Certifying the spin gap of [3]dendralene in the Hubbard model

The molecule is C₆H₈, with the SMILES C=CC(=C)C=C. Its six carbons, numbered in that order, have one π orbital each, and the five bonds are 1–2–3–4, 5–6 and 3–5. The Hamiltonian is H = −t Σ hᵢⱼ + U Σ nᵢ↑nᵢ↓, where hᵢⱼ = Σσ (c†ᵢσ cⱼσ + h.c.) hops along a bond. Here t = 1 and U = 1, so energies are in units of t.

For six π electrons in this finite lattice model, E(S) is the lowest energy with total spin S. Which spin lies lowest, and by how much?

Bounds are rounded outwards (lower ones down, upper ones up, after a tiny safety margin that can shift even round values). Gaps and percentages come from the rounded numbers.

The Hückel levels are ±1.932, ±1 and ±0.518, so six free electrons close a shell below a gap of 1.036. Atom by atom, the frontier orbitals are (0.44, 0.23, −0.33, −0.63, 0.23, 0.44) at −0.518 and (0.44, −0.23, −0.33, 0.63, −0.23, 0.44) at 0.518. Atoms 1, 3 and 6 form one sublattice, against three in the other, so Lieb's theorem gives S = 0, but not the size of the gap.

S | multiplets | free electrons | E(S) ≤ (numerical eigenvector)
0 | 175 | −6.90 | −5.550
1 | 189 | −5.86 | −4.726
2 | 35 | −3.86 | −3.165
3 | 1 | 0.00 | 0.001

The trial states suggest Δ = E(1) − E(0) ≈ 0.824, but a positive lower bound on Δ needs a lower bound on E(1) above −5.550. We minimize ⟨H⟩ over moments for which ⟨A†B⟩ is a positive semidefinite matrix, and verify the dual solution in interval arithmetic. The sector enters as ⟨A†Z⟩ = 0 for Z = Σnᵢ − 6 and the total Sᶻ − S and S⁺, which annihilate a multiplet's top state. Moments are averaged over particle–hole conjugation and the symmetry (1↔6, 2↔5). Rung 0 draws A and B from 1, cᵢσ, nᵢ, nᵢ↑nᵢ↓, cᵢ↑cᵢ↓ and the spins Sᵢ, and each later rung adds a family, all together with adjoints, spin-rotated images and i ↔ j.

rung | added | moments | seconds | E(0) ≥ | E(1) ≥ | Δ ≥ | Δ ≤
0 | – | 45 and 78 | 0.1 | −6.899 | −5.864 | −0.314 | 2.173
1 | nᵢ↓cᵢ↑ on the 6 atoms | 56 and 103 | 0.2 | −5.608 | −4.822 | 0.728 | 0.882
2 | Sᶻᵢcⱼ↑ + S⁻ᵢcⱼ↓ on the 5 bonds | 84 and 168 | 0.2 | −5.564 | −4.762 | 0.788 | 0.838
3 | Sᶻᵢcₖ↑ + S⁻ᵢcₖ↓ on the 5 pairs i, k two bonds apart | 130 and 268 | 0.4 | −5.557 | −4.752 | 0.798 | 0.831
4 | nᵢcⱼ↑ on the 5 bonds | 175 and 372 | 0.7 | −5.555 | −4.737 | 0.813 | 0.829
5 | c†ⱼ↓cᵢ↑cᵢ↓ on the 5 bonds | 230 and 496 | 0.9 | −5.552 | −4.731 | 0.819 | 0.826

Rung 1 is the first to prove Δ > 0, and the last bracket is 0.85% as wide as the expected gap. For the other spins, rung 0 without the condition on S⁺ gives E(S) ≥ −3.864 for all S ≥ 2. So the ground state is a singlet, and these bounds put every other spin at least 0.819 higher. Here the sectors are small enough for verified Cholesky factorizations of H − E. With the numerical eigenvectors they give −5.5504 ≤ E(0) ≤ −5.5503 and −4.7263 ≤ E(1) ≤ −4.7262, so 0.8240 ≤ Δ ≤ 0.8242. The differences of each rung's two lower bounds, 0.786, 0.802, 0.805, 0.818 and 0.821 from rung 1 on, are only estimates. At rung 5, a rotation-invariant mixture with only ⟨S²⟩ ≥ 2 has 230 moments and gives E(1) ≥ −5.325, a loss of 0.594. Keeping Sᶻ = 1 but dropping the condition on S⁺ gives −4.731, with no loss at these digits.

Some uncertified moments at rung 5, beside the symmetry-averaged trial states', are:

moment | S = 0, optimum | S = 0, trial | S = 1, optimum | S = 1, trial
⟨Sᶻ₁⟩ | 0.000 | 0.000 | 0.215 | 0.215
⟨Sᶻ₂⟩ | 0.000 | 0.000 | 0.027 | 0.025
⟨Sᶻ₃⟩ | 0.000 | 0.000 | 0.104 | 0.105
⟨Sᶻ₄⟩ | 0.000 | 0.000 | 0.413 | 0.416
⟨h₁₂⟩ | 1.769 | 1.771 | 1.374 | 1.381
⟨h₂₃⟩ | 0.808 | 0.806 | 1.134 | 1.135
⟨h₃₄⟩ | 1.595 | 1.598 | 0.727 | 0.717
electrons per orbital at −1.000 | 1.974 | 1.974 | 1.954 | 1.961
electrons per orbital at −0.518 | 1.952 | 1.954 | 1.022 | 1.015
electrons per orbital at 0.518 | 0.048 | 0.045 | 0.978 | 0.985
electrons per orbital at 1.000 | 0.026 | 0.026 | 0.047 | 0.039

For other values of U the first rungs give these lower bounds on Δ.

U | E(0) ≤ | E(1) ≤ | difference | rung 1 | rung 2 | rung 3 | rung 4 | rung 5
2 | −4.490 | −3.819 | 0.671 | 0.439 | 0.589 | 0.609 | 0.635 | 0.650
4 | −3.069 | −2.604 | 0.465 | 0.098 | 0.347 | 0.381 | 0.402 | 0.421
8 | −1.759 | −1.491 | 0.268 | −0.061 | 0.165 | 0.212 | 0.220 | 0.232
16 | −0.917 | −0.777 | 0.140 | −0.057 | 0.076 | 0.114 | 0.116 | 0.119